A Delsarte–Yudin test of 6 mutually unbiased bases in dimension 5 as a ground state of (1 − r²)⁴ on ℂP⁴

N = 30 pure states of a system with 5 levels act as classical particles. Unit vectors x and y have the distance r = √(1 − |⟨x,y⟩|²). The energy E sums (1 − r²)⁴ over all 435 pairs, and E₀ is its minimum. The candidate is all 6 mutually unbiased bases that are known to exist here.

The bounds from lower degrees are rounded down.

A vector is orthogonal to the 4 others of its basis, and has squared overlap 1/5 with the 25 in other bases.

With t = |⟨x,y⟩|², a pair has f(t) = t⁴. The zonal polynomials of ℂP⁴ are P₁ = (5t − 1)/4, P₂ = (21t² − 12t + 1)/10, P₃ = (84t³ − 84t² + 21t − 1)/20, … Decimals are calculated from unrounded values, and then rounded.
t | partners n | f | P₁ | P₂ | P₃
0 | 4 | 0 | −1/4 | 1/10 | −1/20
1/5 | 25 | 1/625 | 0 | −7/125 | 16/625
So E/N = ½ Σ n f = 1/50. The candidate's structure factors S_k = 1 + Σ n P_k are S₁ = 0, S₂ = 0, S₃ = 36/25, so it's a 2-design. Any configuration's S_k are sums of squares, and for h = Σ c_k P_k,
2E/N = 30c₀ − h(1) + Σ n (f − h) + Σ_(k≥1) c_k S_k.
A bound needs h ≤ f and c₁, c₂, … ≥ 0.

Equality needs h to touch f at each of the candidate's values of t, tangentially except at 0. That takes degree 2, which the design's strength covers. The divided differences of f at 0, 1/5, 1/5 are
order 0: 0, 1/625, 1/625
order 1: 1/125, 4/125
order 2: 3/25
Newton's products expand as
t = 1/5 + (4/5) P₁
t(t − 1/5) = 2/75 + (52/175) P₁ + (10/21) P₂
So h = 3/625 + (184/4375) P₁ + (2/35) P₂. The slack f − h = (1/5)t(t − 1/5)²(2 + 5t) is nonnegative on [0, 1).

Hence E₀/N ≥ (30c₀ − h(1))/2 = (30 × 3/625 − 13/125)/2. Both slack sums vanish exactly on the candidate, so it is a ground state, and E₀/N = 0.0200000 exactly. Newton's products have no negative coefficient on P₁, P₂, …, so the proof works for every f with nonnegative derivatives: the candidate is universally optimal in Cohn and Kumar's sense.

Lower degrees give 0.0128 (degree 1, contacts at 0.172).